A Delsarte–Yudin test of a regular simplex with 13 vertices with all antipodes as a ground state of exp(−2r²) on S¹¹

N = 26 classical particles lie on the unit sphere in ℝ¹², and r is the chord between two. The energy E sums exp(−2r²) over all 325 pairs, and E₀ is its minimum. The candidate is the vectors in ℝ¹³ with 1 entry 12 and 12 entries −1, normalized, in the hyperplane of zero sum, together with their negatives.

Bounds are rounded outwards (lower ones down, upper ones up). Unlike other decimals, differences from a bound (also as percentages) use its printed value, and shares of the slack are rounded so that they add up.

Each has squared length 156. Moving j of the positive entries, in C(1, j) C(12, j) ways, lowers the dot product by 169j, so the inner product of the unit vectors is 1 − (13/12)j. The negatives repeat each count with the opposite sign.

With t = x·y = 1 − r²/2, a pair has f(t) = exp(4t − 4). The zonal polynomials of S¹¹ are P₁ = t, P₂ = (12t² − 1)/11, P₃ = (14t³ − 3t)/11, P₄ = (224t⁴ − 84t² + 3)/143, … Decimals are calculated from unrounded values, and then rounded.
t | partners n | f | P₂ | P₃ | P₄
−1 | 1 | 0.000335463 | 1 | −1 | 1
−1/12 | 12 | 0.0131237 | −1/12 | 19/864 | 11/648
1/12 | 12 | 0.0255615 | −1/12 | −19/864 | 11/648
So E/N = ½ Σ n f = 0.232279. The candidate's structure factors S_k = 1 + Σ n P_k are S₁ = 0, S₂ = 0, S₃ = 0, S₄ = 65/27, so it's a 3-design. Any configuration's S_k are sums of squares, and for h = Σ c_k P_k,
2E/N = 26c₀ − h(1) + Σ n (f − h) + Σ_(k≥1) c_k S_k.
A bound needs h ≤ f and c₁, c₂, … ≥ 0.

Interpolating f at its own −1, −1/12, −1/12, 1/12, 1/12 gives Newton coefficients 0.000335463, 0.0139508, 0.0420481, 0.0837631, 0.105031, and h = 0.032503 + 0.115586 P₁ + 0.171583 P₂ + 0.155215 P₃ + 0.0670507 P₄. It proves E₀/N ≥ 0.15157, and misses the candidate by (c₄S₄)/2 ≈ 0.0807.

In an ideal 3-design, the 25 partners would have Σt = −1, Σt² = 7/6, Σt³ = −1. Gauss quadrature puts them at the roots of 78t² + 66t − 1, that is at −0.861, 0.0149, with weights 1.57, 23.43. Let h touch f nearby. The divided differences of f at −4/5, −4/5, 0, 0 are
order 0: 0.000746586, 0.000746586, 0.0183156, 0.0183156
order 1: 0.00298634, 0.0219613, 0.0732626
order 2: 0.0237187, 0.0641265
order 3: 0.0505098
Newton's products expand as
t + 4/5 = 4/5 + P₁
(t + 4/5)² = 217/300 + (8/5) P₁ + (11/12) P₂
(t + 4/5)²t = 2/15 + (299/350) P₁ + (22/15) P₂ + (11/14) P₃
So h = 0.0270268 + 0.0840861 P₁ + 0.0958232 P₂ + 0.0396863 P₃. The slack f − h = (t + 4/5)²t² f⁽⁴⁾(ξ)/24 is nonnegative, like every derivative of f. Hence E₀/N ≥ (26c₀ − h(1))/2 ≈ (26 × 0.0270268 − 0.246622)/2, and
0.22803 ≤ E₀/N ≤ 0.23228.

These bounds differ by 0.00425, which is 2.1% of the 0.201 saved over random positions. Of the slack, 14.8% comes from t = −1, 30.7% from t = −1/12 and 54.5% from t = 1/12. The best of 100 numerical descents has the candidate's energy, to 0.01% of the gap, so its optimality is left open here.

Lower degrees give 0.195 (degree 1, contacts at −0.04) and 0.2246 (degree 2, contacts at −1, 0.007).